The order of levels in a quadratic-plus-cubic potential in two dimensions

(a) A particle in two dimensions has H = −∇² + V with V = 2r³ + r²/4 (ħ²/2m = 1). Let E(n, ℓ) be the level with n radial nodes and angular momentum ℓ ≥ 0. Place E(1, 1) among the nodeless levels E(0, ℓ).
(b) Place E(1, 2) among the nodeless levels E(0, ℓ). The rest is as in (a).

Bounds are rounded outwards (lower ones down, upper ones up). Percentages come from the rounded numbers as printed.

(a) Sector ℓ = 1. Writing ψ = re^(iθ)f(r) makes f a radial function in 4 dimensions, with ∇²f = f″ + 3f′/r and weight r³. Let ξ = P exp(−∫W dr) have one node. States that vanish at ξ's node form a subspace of codimension one, on which Barta's argument works on each side, so E(1, 1) ≥ inf U with U = Hξ/ξ = V + div W − W² + (2WP′ − ∇²P)/P and div W = W′ + 3W/r. W is chosen to cancel the pole, and primes mean d/dr. Take P = r − 1 and W = 53r/20 − 5/4 + 1/(10r). Then
  2WP′ − ∇²P = 53r/10 − 5/2 − 14/(5r) = (53/10 + 14/(5r))(r − 1)
  V + div W − W² = 2r³ − 2709r²/400 + 53r/8 + 3403/400 − 7/(2r) + 19/(100r²)
  U = 2r³ − 2709r²/400 + 53r/8 + 5523/400 − 7/(10r) + 19/(100r²)
  r²(U − 1487/100) = 2r⁵ − 2709r⁴/400 + 53r³/8 − 17r²/16 − 7r/10 + 19/100 = (r − 3/2)²[(r − 1/3)²(2r + 5357/11475) + (169/1836)(r − 116/195)²] + 7r⁴/3600 + r³/5400 ≥ 0
so E(1, 1) ≥ 1487/100 = 14.87.

Take φ = r³ e^(−5r) and the orthogonal χ = (r − 1)φ. Matrix elements are taken as (g, Hh) = ∫(g′h′ + Vgh). Averaging over the normalized φ², ⟨rⁿ⁺¹⟩/⟨rⁿ⟩ = (n + 10)/10, so ⟨1/r²⟩ = 25/18, ⟨1/r⟩ = 10/9, ⟨r⟩ = 1, ⟨r²⟩ = 11/10, ⟨r³⟩ = 33/25, ⟨r⁴⟩ = 429/250 and ⟨r⁵⟩ = 3003/1250. Then
  (φ, Hφ) = ⟨2r³ + r²/4 + 25 − 30/r + 9/r²⟩ = 66/25 + 11/40 + 25 − 100/3 + 25/2 = 4249/600
  (φ, Hχ) = ⟨2r⁴ − 7r³/4 − r²/4 + 25r − 60 + 42/r − 9/r²⟩ = 429/125 − 231/100 − 11/40 + 25 − 60 + 140/3 − 25/2 = 41/3000
  (χ, Hχ) = ⟨2r⁵ − 15r⁴/4 + 3r³/2 + 101r²/4 − 90r + 111 − 54/r + 9/r²⟩ = 3003/625 − 1287/200 + 99/50 + 1111/40 − 90 + 111 − 60 + 25/2 = 2031/1250
  ‖χ‖² = ⟨r² − 2r + 1⟩ = 11/10 − 2 + 1 = 1/10
The Ritz values solve (E − 4249/600)(E − 2031/125) = 1681/900000, so E(0, 1) ≤ 69989/6000 − √((27499/6000)² + 1681/900000) < 7.09 and E(1, 1) ≤ 69989/6000 + √((27499/6000)² + 1681/900000) < 16.25.

Sector ℓ = 3, where ψ = r³f(r) times a harmonic and the weight is r⁷. The state f = e^(−a²r²/2) has ⟨rⁿ⁺²⟩/⟨rⁿ⟩ = (n + 8)/(2a²) and ⟨r⟩ = 35√π/(32a), and kinetic energy 4a². So ⟨H⟩ = 4a² + 315√π/(32a³) + 1/a², which has a minimum near a = 1.47, and a = 3/2 gives E(0, 3) ≤ 9 + 35√π/12 + 4/9 = 85/9 + 35√π/12 < 14.62.

Sector ℓ = 4, where ψ = r⁴f(r) times a harmonic and the weight is r⁹. Here H ≥ inf U with U = V + div W − W² and div W = W′ + 9W/r. For W = 9r/4,
  div W = 45/2 and W² = 81r²/16
  U = 2r³ − 77r²/16 + 45/2
  U − 55/3 = 2r³ − 77r²/16 + 25/6 = 2r(r − 5/3)² + (50/27)(r − 3/2)² + r²/432 ≥ 0
so E(0, 4) ≥ 55/3 > 18.33.

So E(0, 3) < E(1, 1) < E(0, 4), with 14.87 ≤ E(1, 1) ≤ 16.25, a width of 16% of its numerical height above E(0, 1). Numerically (uncertified), E(1, 1) ≈ 15.131, E(0, 1) ≈ 6.581, E(0, 3) ≈ 14.577 and E(0, 4) ≈ 18.890.

(b) Sector ℓ = 2. Writing ψ = r²e^(2iθ)f(r) makes f a radial function in 6 dimensions, with ∇²f = f″ + 5f′/r and weight r⁵. The harmonic potential V₀ = 81r²/16 has levels eₙ = (9/4)(4n + 6). Since
  V − V₀ + 25/6 = 2r³ − 77r²/16 + 25/6 = 2r(r − 5/3)² + (50/27)(r − 3/2)² + r²/432 ≥ 0
min–max gives E(1, 2) ≥ 45/2 − 25/6 = 55/3.

Take φ = r⁴ e^(−6r) and the orthogonal χ = (r − 7/6)φ. Averaging over the normalized φ², ⟨rⁿ⁺¹⟩/⟨rⁿ⟩ = (n + 14)/12, so ⟨1/r²⟩ = 12/13, ⟨1/r⟩ = 12/13, ⟨r⟩ = 7/6, ⟨r²⟩ = 35/24, ⟨r³⟩ = 35/18, ⟨r⁴⟩ = 595/216 and ⟨r⁵⟩ = 595/144. Then
  (φ, Hφ) = ⟨2r³ + r²/4 + 36 − 48/r + 16/r²⟩ = 35/9 + 35/96 + 36 − 576/13 + 192/13 = 40117/3744
  (φ, Hχ) = ⟨2r⁴ − 25r³/12 − 7r²/24 + 36r − 96 + 76/r − 56/(3r²)⟩ = 595/108 − 875/216 − 245/576 + 42 − 96 + 912/13 − 224/13 = −329/7488
  (χ, Hχ) = ⟨2r⁵ − 53r⁴/12 + 77r³/36 + 5233r²/144 − 144r + 200 − 112/r + 196/(9r²)⟩ = 595/72 − 31535/2592 + 2695/648 + 183155/3456 − 168 + 200 − 1344/13 + 784/39 = 265625/134784
  ‖χ‖² = ⟨r² − 7r/3 + 49/36⟩ = 35/24 − 49/18 + 49/36 = 7/72
The Ritz values solve (E − 40117/3744)(E − 265625/13104) = 15463/778752, so E(0, 2) ≤ 812069/52416 − √((83477/17472)² + 15463/778752) < 10.72 and E(1, 2) ≤ 812069/52416 + √((83477/17472)² + 15463/778752) < 20.28.

Sector ℓ = 3, where ψ = r³f(r) times a harmonic and the weight is r⁷. The state f = e^(−a²r²/2) has ⟨rⁿ⁺²⟩/⟨rⁿ⟩ = (n + 8)/(2a²) and ⟨r⟩ = 35√π/(32a), and kinetic energy 4a². So ⟨H⟩ = 4a² + 315√π/(32a³) + 1/a², which has a minimum near a = 1.47, and a = 3/2 gives E(0, 3) ≤ 9 + 35√π/12 + 4/9 = 85/9 + 35√π/12 < 14.62.

Sector ℓ = 5, where ψ = r⁵f(r) times a harmonic and the weight is r¹¹. Here H ≥ inf U with U = V + div W − W² and div W = W′ + 11W/r. For W = 7r/3,
  div W = 28 and W² = 49r²/9
  U = 2r³ − 187r²/36 + 28
  U − 91/4 = 2r³ − 187r²/36 + 21/4 = (r − 7/4)²(2r + 33/20) + (7/45)(r − 9/8)² ≥ 0
so E(0, 5) ≥ 91/4 = 22.75.

So E(0, 3) < E(1, 2) < E(0, 5), with 18.33 ≤ E(1, 2) ≤ 20.28, a width of 21% of its numerical height above E(0, 2). These bounds don't place E(0, 4). Numerically (uncertified), E(1, 2) ≈ 19.562, E(0, 2) ≈ 10.459, E(0, 3) ≈ 14.577, E(0, 4) ≈ 18.890 and E(0, 5) ≈ 23.367.